Two unequal rooms joined by one door

The hard box 0 < x < 4, 0 < y < 5 has a thin hard wall at x = 3, open for 0 < y < 4. Bound the lowest levels of the continuum −∇².

Bounds, including those on the lowest level's shift, are rounded outwards (lower ones down, upper ones up). Gaps, percentages and the shift come from the printed numbers.

Without the wall, the first levels are 41π²/400 = 1.012 and 89π²/400 = 2.196. With the door shut, the first is 34π²/225 = 1.4914. At energy E, the mode sin qy with q = mπ/5 has κ = √(q² − E), and with unit value at the wall and zero at both ends, its slope drops there by D = κ(coth 3κ + coth κ).

Weinstein's method lowers the levels by relaxing ψ = 0 on the wall to the single condition ∫gψ dy = 0. Take g = 6 on (4, 4.25) and 1 on (4.25, 5), so that G = ∫g sin qy dy = [6 cos(4q) − 5 cos(17q/4) − cos(5q)]/q. At E = 1.06:

m | κ | D | G | G²/D ≤
1 | 0.81561i | −0.2109 | 0.9564 | −4.337
2 | 0.7205 | 1.907 | −1.659 | 1.444
3 | 1.579 | 3.298 | 1.929 | 1.129
4 | 2.293 | 4.633 | −1.715 | 0.635
5 | 2.968 | 5.952 | 1.103 | 0.205
6 | 3.6266 | 7.258 | −0.291 | 0.012
7 | 4.276 | 8.554 | −0.474 | 0.027
8 | 4.91998 | 9.840 | 0.975 | 0.097
9 | 5.560 | 11.12 | −1.083 | 0.106
10 | 6.198 | 12.40 | 0.796 | 0.052

The later terms add at most 0.389, for a total of at most −0.241. A negative total means that the constraint removes the one level below E, so λ₁ ≥ 1.06. From above, let ψ solve −∇²ψ = Eψ in each room. Across the door it is piecewise linear, with 0 at the ends and 3 at 2 and 2 at 3.5. Its transform is F = [13/6 sin(2q) + 10/3 sin(7q/2) − 4 sin(4q)]/q². At E = 1.08:

m | κ | D | F | F²D ≤
1 | 0.82778i | −0.3100 | 6.095 | −11.51
2 | 0.7065 | 1.888 | 1.208 | 2.76
3 | 1.5726 | 3.287 | −1.139 | 4.27
4 | 2.288 | 4.624 | 0.356 | 0.59
5 | 2.9647 | 5.945 | −0.338 | 0.68
6 | 3.624 | 7.253 | 0.117 | 0.10
7 | 4.2737 | 8.549 | 0.316 | 0.86
8 | 4.9179 | 9.836 | −0.326 | 1.05
9 | 5.559 | 11.12 | 0.093 | 0.10
11 | 6.833 | 13.67 | −0.063 | 0.06

The modes that the table skips have F = 0. The later terms add at most 0.68, for a total of at most −0.36. This has the sign of ∫|∇ψ|² − Eψ², so λ₁ ≤ 1.08. With several functions of each kind the sums become matrices, whose negative eigenvalues count the levels. The first row below starts afresh, with a constant g on each piece of wall and a single hat function in each door, and later rows subdivide these, most finely near the wall's tips.

functions g, ψ | λ₁ | λ₂ | λ₃ | λ₄ | λ₁'s gap/shift | time
1, 1 | 1.051 to 1.108 | 2.30 to 2.55 | 2.93 to 3.11 | 4.10 to 4.66 | 13% | 0.1 s
3, 3 | 1.062 to 1.076 | 2.32 to 2.45 | 2.965 to 2.997 | 4.11 to 4.65 | 3.3% | 0.1 s
6, 7 | 1.0652 to 1.0678 | 2.333 to 2.345 | 2.971 to 2.978 | 4.119 to 4.174 | 0.61% | 0.1 s
13, 14 | 1.06598 to 1.06626 | 2.334 to 2.336 | 2.972 to 2.974 | 4.120 to 4.127 | 0.066% | 0.2 s

The shift of λ₁ from the shut room is 0.4251 to 0.4255, and the table divides by the first. That is 89% of what removing the wall would give, with 80% of it open.